Ground-state bootstrap of coupled anharmonic modes

On the whole of ℝ², with ħ = 1, H = 0.5p_x² + 0.25p_y² + V and
  V = x² + 0.1x⁴ − 0.5y² + 0.1y⁴ + 0.5x²y² − 0.1x³.
Bound the ground energy E₀ on both sides.

Bounds, including derived ones, are rounded outwards (lower ones down, upper ones up). Widths and growth factors come from the printed numbers, and keep two significant digits.

The ground state is invariant under y → −y. The partial derivatives of V are
  V_x = 0.4x³ + xy² − 0.3x² + 2x
  V_y = x²y + 0.4y³ − y
Stationarity, ⟨[H, O]⟩ = 0, gives
  O = xp_x: ⟨p_x²⟩ = 0.4⟨x⁴⟩ + ⟨x²y²⟩ − 0.3⟨x³⟩ + 2⟨x²⟩
  O = yp_y: ⟨p_y²⟩ = 2⟨x²y²⟩ + 0.8⟨y⁴⟩ − 2⟨y²⟩
  O = p_x: 0.4⟨x³⟩ + ⟨xy²⟩ − 0.3⟨x²⟩ + 2⟨x⟩ = 0
So E₀ = ⟨ε⟩, with ε = 0.3x⁴ + 1.5x²y² + 0.3y⁴ − 0.25x³ + 2x² − y².

Every state has ⟨O†O⟩ ≥ 0, and the ground state also has ⟨O†[H, O]⟩ ≥ 0, as O cannot lower its energy. For O = ∂_x + W, with a polynomial W, these are ⟨P⟩ ≥ 0 and ⟨N⟩ ≥ 0, where
  P = xV_x + W² − W_x, N = ½V_xx − 2WV_x + 0.5W_x² + 0.25W_y², and likewise in the other variables, with their own ⟨p²⟩ from above as the first term of P.

From below:
  O = ∂_x + 0.04 + 1.7x − 0.05x² − 0.03y²: P₁ = 0.4025x⁴ + 1.003x²y² + 0.0009y⁴ − 0.47x³ − 0.102xy² + 4.886x² − 0.0024y² + 0.236x − 1.6984
  O = ∂_y + 0.21y + 0.6xy: P₂ = 2.36x²y² + 0.8y⁴ + 0.252xy² − 1.9559y² − 0.6x − 0.21
  ε − 0.5P₁ − 0.25P₂ = 0.09875x⁴ + 0.4085x²y² + 0.09955y⁴ − 0.015x³ − 0.012xy² − 0.443x² − 0.509825y² + 0.032x + 0.9017
This equals 0.23 + 0.22x²y² + vᵀGv, where the positive pivots of G's Gaussian elimination show that it is a sum of squares:
  v = (y², x², x, 1), G = [0.09955, 0.09425, −0.006, −0.2549125; 0.09425, 0.09875, −0.0075, −0.24; −0.006, −0.0075, 0.037, 0.016; −0.2549125, −0.24, 0.016, 0.6717], pivots ≈ 0.10, 0.0095, 0.036, 0.019
Hence E₀ ≥ 0.23.

From above:
  O = ∂_x + 2x: N₃ = −1.6x⁴ − 4x²y² + 1.2x³ − 7.4x² + 0.5y² − 0.3x + 3
  O = ∂_y + 1.6y: N₄ = −3.2x²y² − 1.28y⁴ + 0.5x² + 3.8y² + 0.14
  −ε − 0.26N₃ − 0.24N₄ − 0.01V_x = 0.116x⁴ + 0.308x²y² + 0.0072y⁴ − 0.066x³ − 0.01xy² − 0.193x² − 0.042y² + 0.058x − 0.8136
This equals −0.91 + 0.261x²y² + vᵀGv:
  v = (y², x², x, 1), G = [0.0072, 0.0235, −0.005, −0.021; 0.0235, 0.116, −0.033, −0.102; −0.005, −0.033, 0.011, 0.029; −0.021, −0.102, 0.029, 0.0964], pivots ≈ 0.0072, 0.039, 4.5×10⁻⁴, 0.0066
Hence E₀ ≤ 0.91.

Give weight 1 to x and y and weight 2 to each momentum. Both conditions, for all O up to a total weight, and stationarity, for products of two such O, form a semidefinite program in the moments. Its least and greatest ⟨H⟩ bound E₀, and its duals are checked exactly. The width between the bounds is relative to the zero-point energy, E₀ − min V ≈ 1.31.

constraints | free moments | lower | upper | width | seconds
⟨V⟩ with position moments only | 8 | −0.6251 | none | — | 0.02
weight 2, without ⟨O†[H, O]⟩ ≥ 0 | 7 | 0.26 | none | — | 0.03
weight 2 (8 operators) | 10 | 0.26 | 0.89 | 0.48 | 0.04
weight 3 (16 operators) | 20 | 0.670 | 0.763 | 0.071 | 0.07
weight 4 (30 operators) | 30 | 0.68248 | 0.704 | 0.016 | 0.2
weight 5 (50 operators) | 48 | 0.6826682 | 0.682764 | 7.3×10⁻⁵ | 0.8
weight 6 (80 operators) | 65 | 0.68266998 | 0.68267007 | 6.9×10⁻⁸ | 3

Trial states give E₀ ≤ 0.6919 (Hartree product) and E₀ ≤ 0.68267000 (44 oscillator states a variable). The bootstrap's upper bound passes the first at weight 5.

With constraints left out at weight 5, each bound's distance from the opposite end of the best interval, [0.68266998, 0.68267000], grows by the factor in brackets:

restriction | lower | upper
momenta appear in no product | 0.667 (×8700) | 0.79 (×1100)
no product of two momenta | 0.68247 (×110) | 0.706 (×250)
⟨O†[H, O]⟩ ≥ 0 only to weight 4, stationarity kept | 0.68248 (×110) | 0.704 (×230)
⟨O†O⟩ only to weight 4 | 0.682656 (×7.8) | 0.68350 (×8.8)
no O of weight 5 acts on y | 0.68250 (×94) | 0.703 (×220)

The same constraints bound other means. The further columns are uncertified.

mean of | certified at weight 5 | a loose optimum at weight 2, without ⟨O†[H, O]⟩ ≥ 0 | Hartree product state
x | [0.02615, 0.02617] | 0.019 | 0.024
x² | [0.27951, 0.27953] | 0.29 | 0.27
y² | [1.08004, 1.08036] | 2.27 | 1.05
x²y² | [0.26586, 0.26594] | 0.00080 | 0.29
x⁴ | [0.23445, 0.23448] | 0.74 | 0.22
p_x² | [0.91068, 0.91073] | 0.87 | 0.92

The covariance of x² and y² is in [−0.03614, −0.03594], so they are anticorrelated. O = y − 0.01x²y − 0.07y³ has zero mean, ⟨O[H, O]⟩ ≤ 0.1628 and ⟨O²⟩ ≥ 0.7676, so E₁ − E₀ ≤ 0.213 (diagonalization gives 0.209). The harmonic approximation min V + ½Σω, with min V ≈ −0.625 and ω ≈ 1, 2.12, gives 0.935, which is provably too high.